The second electron miniband of a nonpolar GaN/AlGaN superlattice with six layers in 4.4 nm

At zero in-plane momentum, an electron's envelope u(z) has H = −(d/dz) p (d/dz) + V, with p = (38.1/m) meV nm² for a relative mass m. These model layers repeat without end:

layer | material | d (nm) | V (meV) | m
1 | Al0.5Ga0.5N | 0.5 | 850 | 0.26
2 | GaN | 0.8 | 0 | 0.2
3 | Al0.25Ga0.75N | 0.8 | 400 | 0.23
4 | GaN | 1 | 0 | 0.2
5 | Al0.5Ga0.5N | 0.5 | 850 | 0.26
6 | GaN | 0.8 | 0 | 0.2

Enclose miniband 2 for all Bloch vectors, in meV.

All bounds are rounded outwards (lower ones down, upper ones up). Widths, gaps and percentages come from the printed bounds.

A free (Neumann) cut lets u jump, so it can only lower the levels. A hard (Dirichlet) one forces u = 0, and can only raise them. Neither leaves any dependence on the Bloch vector. Cutting all six interfaces leaves boxes with levels V + p(jπ/d)², from j = 0 if free and j = 1 if hard. Here p ≈ 146.538, 190.50, 165.652, 190.50, 146.538, 190.50 and pπ²/d² ≈ 5785.1, 2937.7, 2554.6, 1880.2, 5785.1, 2937.7. Rounded outwards, the free levels start 0, 0, 0 and the hard ones 1881, 2938, 2938.

Cutting through the middles of layers 1, 3 and 5 leaves three wells.

between layers | lowest free levels ≥ | lowest hard levels ≤
1 and 3 | 233.1, 1303.6 | 849.2, 3470.6
3 and 5 | 199.2, 1066.7 | 658.2, 2682.0
5 and 1 | 294.8 | 1005.1

Sorted, these put miniband 2 in [233.1, 849.2] and miniband 3 above 294.8, which doesn't separate them.

Each level is certified by a count. A layer's solution with end values u and w gives ⟨H − E⟩ = a(u² + w²) − 2buw, where q = √(|E − V|/p), a = pq cot qd and b = pq/sin qd (hyperbolic if E < V). Adding these forms gives an exact Schur complement, a cyclic matrix in which neighbouring interfaces couple by −b (the last by +b if u is antiperiodic). So the levels below E number Σ ⌊qd/π⌋, over layers with E > V, plus that matrix's negative pivots (Wittrick–Williams).

By Floquet theory the bottom of miniband 2 is the second antiperiodic level. At E = 362.8, with p and q unrounded in the later columns:

layer | E − V | q | qd | a | b
1 | −487.2 | 1.8234 | 0.912 | 370.11 | 256.10
2 | 362.8 | 1.3800 | 1.104 | 132.48 | 294.39
3 | −37.2 | 0.4739 | 0.379 | 216.89 | 202.19
4 | 362.8 | 1.3800 | 1.380 | 50.77 | 267.75
5 | −487.2 | 1.8234 | 0.912 | 370.11 | 256.10
6 | 362.8 | 1.3800 | 1.104 | 132.48 | 294.39

From the interface before layer 1, the diagonal is 502.59, 502.59, 349.37, 267.66, 420.88, 502.59 and the corner entry 294.39. These rounded entries have pivots 503, 372, 116, −83.4, 1281, 0.22, of the same signs as the exact ones, so the count is 0 + 1 = 1 and the bottom is above 362.8.

The top of miniband 2 is the second periodic level. At E = 548.2:

layer | E − V | q | qd | a | b
1 | −301.8 | 1.4351 | 0.718 | 341.731 | 269.360
2 | 548.2 | 1.6964 | 1.357 | 70.129 | 330.681
3 | 148.2 | 0.9459 | 0.757 | 165.949 | 228.230
4 | 548.2 | 1.6964 | 1.696 | −40.797 | 325.725
5 | −301.8 | 1.4351 | 0.718 | 341.731 | 269.360
6 | 548.2 | 1.6964 | 1.357 | 70.129 | 330.681

From the interface before layer 1, the diagonal is 411.860, 411.860, 236.078, 125.152, 300.934, 411.860 and the corner entry −330.681. These rounded entries have pivots 412, 236, −228, 354, 1.0, −17.7, of the same signs as the exact ones, so the count is 0 + 2 = 2 and the top is below 548.2.

Bisecting on the same count gives the levels for each choice of cut:

cut at | bottom ≥ | top ≤ | excess over the last row's width | time
every interface | 0 | 2938 | 1486% | –
every barrier | 233.1 | 849.2 | 233% | 0.3 s
middle of layer 1 only | 360 | 592 | 25% | 79 ms on average
middle of layer 2 only | 348 | 584 | 27% | –
middle of layer 3 only | 292 | 549 | 39% | –
middle of layer 4 only | 317 | 600 | 53% | –
middle of layer 5 only | 350 | 555 | 11% | –
middle of layer 6 only | 361.2 | 554.9 | 4.5% | –
no cut | 362.87 | 548.16 | – | 46 ms

The free cut in layer 3 loses about 71 at the bottom. Adding γu² just after it and subtracting γu² just before it changes nothing in the uncut crystal, but makes the bound 358.39 at γ = −340, 362.87 at γ = −680 and 361.04 at γ = −1400 meV nm. These γ are chosen from the uncut crystal's edge state, as about half, once and twice its p(du/dz)/u ≈ −677 there.

With no cut, the bottom is also at most 362.88 and the top at least 548.15, so the width lies in [185.27, 185.29]. Miniband 1 ends in [282.63, 282.64], so the gap below lies in [80.23, 80.25]. Miniband 3 starts in [599.63, 599.64], so the gap above lies in [51.47, 51.49].